Testing seven moments of three qubits

X, Y, Z are Pauli matrices. Does any state have these means?
  (a) ⟨X₂⟩ = 0.4, ⟨Z₁⟩ = 0.8, ⟨X₁Z₂⟩ = 0.1, ⟨Y₁Y₂⟩ = 0.3, ⟨Z₁X₂⟩ = 0.4, ⟨Z₁Z₃⟩ = −0.8, ⟨Y₁Y₂Z₃⟩ = −0.5
  (b) ⟨X₂⟩ = 0.4, ⟨Z₁⟩ = −0.1, ⟨X₁Z₂⟩ = −0.5, ⟨Y₁Y₂⟩ = −0.4, ⟨Z₁X₂⟩ = 0.7, ⟨Z₁Z₃⟩ = −0.9, ⟨Y₁Y₂Z₃⟩ = 0
  (c) ⟨X₂⟩ = 0.2, ⟨Z₁⟩ = 0.2, ⟨X₁Z₂⟩ = −0.8, ⟨Y₁Y₂⟩ = 0.4, ⟨Z₁X₂⟩ = −0.8, ⟨Z₁Z₃⟩ = 0.2, ⟨Y₁Y₂Z₃⟩ = 0
  (d) ⟨X₂⟩ = −0.7, ⟨Z₁⟩ = 0.2, ⟨X₁Z₂⟩ = 0.7, ⟨Y₁Y₂⟩ = −0.7, ⟨Z₁X₂⟩ = −0.5, ⟨Z₁Z₃⟩ = 0.1, ⟨Y₁Y₂Z₃⟩ = −0.5

(a) For A = x₁·iY₁ + x₂·Z₁Z₂ + x₃·iY₂ + x₄·iZ₁Y₂ + x₅·X₁Z₃ with real x, every state has ⟨A†A⟩ = xᵀMx ≥ 0. Here Mᵢⱼ is the real part of ⟨Oᵢ†Oⱼ⟩, for the operators O in A:
  M₁₁ = 1; M₁₂ = ⟨X₁Z₂⟩; M₁₃ = ⟨Y₁Y₂⟩; M₁₄ = 0; M₁₅ = −⟨Z₁Z₃⟩
  M₂₂ = 1; M₂₃ = ⟨Z₁X₂⟩; M₂₄ = ⟨X₂⟩; M₂₅ = 0
  M₃₃ = 1; M₃₄ = ⟨Z₁⟩; M₃₅ = 0
  M₄₄ = 1; M₄₅ = ⟨Y₁Y₂Z₃⟩
  M₅₅ = 1
With the given numbers, M = [[1, 0.1, 0.3, 0, 0.8], [0.1, 1, 0.4, 0.4, 0], [0.3, 0.4, 1, 0.8, 0], [0, 0.4, 0.8, 1, −0.5], [0.8, 0, 0, −0.5, 1]]. No principal 2 × 2 minor is negative. Completing squares,
  10xᵀMx = (1/10)(8x₁ − 5x₄ + 10x₅)² + (1/10)(x₁ + 10x₂ + 4x₃ + 4x₄)² + (1/350)(35x₁ + 26x₃ + 36x₄)² + (4/49525)(283x₃ + 163x₄)² + (29/566)x₄².

No square has a negative coefficient, which proves nothing by itself. But the means are those of |↑↑↑⟩ + 4|↑↑↓⟩ + |↑↓↓⟩ + |↓↓↑⟩ − |↓↓↓⟩ (with Z = 1 on ↑), of squared norm 20.

(b) With the given numbers, M = [[1, −0.5, −0.4, 0, 0.9], [−0.5, 1, 0.7, 0.4, 0], [−0.4, 0.7, 1, −0.1, 0], [0, 0.4, −0.1, 1, 0], [0.9, 0, 0, 0, 1]]. Completing squares,
  10xᵀMx = (1/10)(9x₁ + 10x₅)² + (1/10)(4x₂ − x₃ + 10x₄)² + (1/190)(19x₁ − 50x₂ − 40x₃)² + (1/53390)(−594x₂ + 281x₃)² − (3194/281)x₂².

The squared forms are independent, so a negative coefficient makes xᵀMx negative for some x, and no state has these means. For example, A = 2iY₁ + Z₁Z₂ − 2X₁Z₃ demands 9 + 4⟨X₁Z₂⟩ + 8⟨Z₁Z₃⟩ ≥ 0, but 9 + 4·(−0.5) + 8·(−0.9) = −0.2.

(c) With the given numbers, M = [[1, −0.8, 0.4, 0, −0.2], [−0.8, 1, −0.8, 0.2, 0], [0.4, −0.8, 1, 0.2, 0], [0, 0.2, 0.2, 1, 0], [−0.2, 0, 0, 0, 1]]. Completing squares,
  5xᵀMx = (1/5)(−x₁ + 5x₅)² + (1/5)(x₂ + x₃ + 5x₄)² + (1/30)(12x₁ − 10x₂ + 5x₃)² + (2/165)(11x₂ − 19x₃)² − (9/22)x₃².

No state has these means: A = 3iY₁ + 5Z₁Z₂ + 3iY₂ − 2iZ₁Y₂ + X₁Z₃ demands 48 + 30⟨X₁Z₂⟩ + 18⟨Y₁Y₂⟩ − 6⟨Z₁Z₃⟩ + 30⟨Z₁X₂⟩ − 20⟨X₂⟩ − 12⟨Z₁⟩ − 4⟨Y₁Y₂Z₃⟩ ≥ 0, but 48 + 30·(−0.8) + 18·0.4 − 6·0.2 + 30·(−0.8) − 20·0.2 − 12·0.2 = −0.4.

(d) With the given numbers, M = [[1, 0.7, −0.7, 0, −0.1], [0.7, 1, −0.5, −0.7, 0], [−0.7, −0.5, 1, 0.2, 0], [0, −0.7, 0.2, 1, −0.5], [−0.1, 0, 0, −0.5, 1]]. Completing squares,
  10xᵀMx = (1/10)(−x₁ − 5x₄ + 10x₅)² + (1/10)(7x₁ + 10x₂ − 5x₃ − 7x₄)² + (1/30)(−7x₁ + 15x₃ − 3x₄)² + (1/230)(37x₁ + 23x₄)² − (892/345)x₁².

No state has these means: A = 2iY₁ − 2Z₁Z₂ + iY₂ − 2iZ₁Y₂ − X₁Z₃ demands 14 − 8⟨X₁Z₂⟩ + 4⟨Y₁Y₂⟩ + 4⟨Z₁Z₃⟩ − 4⟨Z₁X₂⟩ + 8⟨X₂⟩ − 4⟨Z₁⟩ + 4⟨Y₁Y₂Z₃⟩ ≥ 0, but 14 − 8·0.7 + 4·(−0.7) + 4·0.1 − 4·(−0.5) + 8·(−0.7) − 4·0.2 + 4·(−0.5) = −0.4.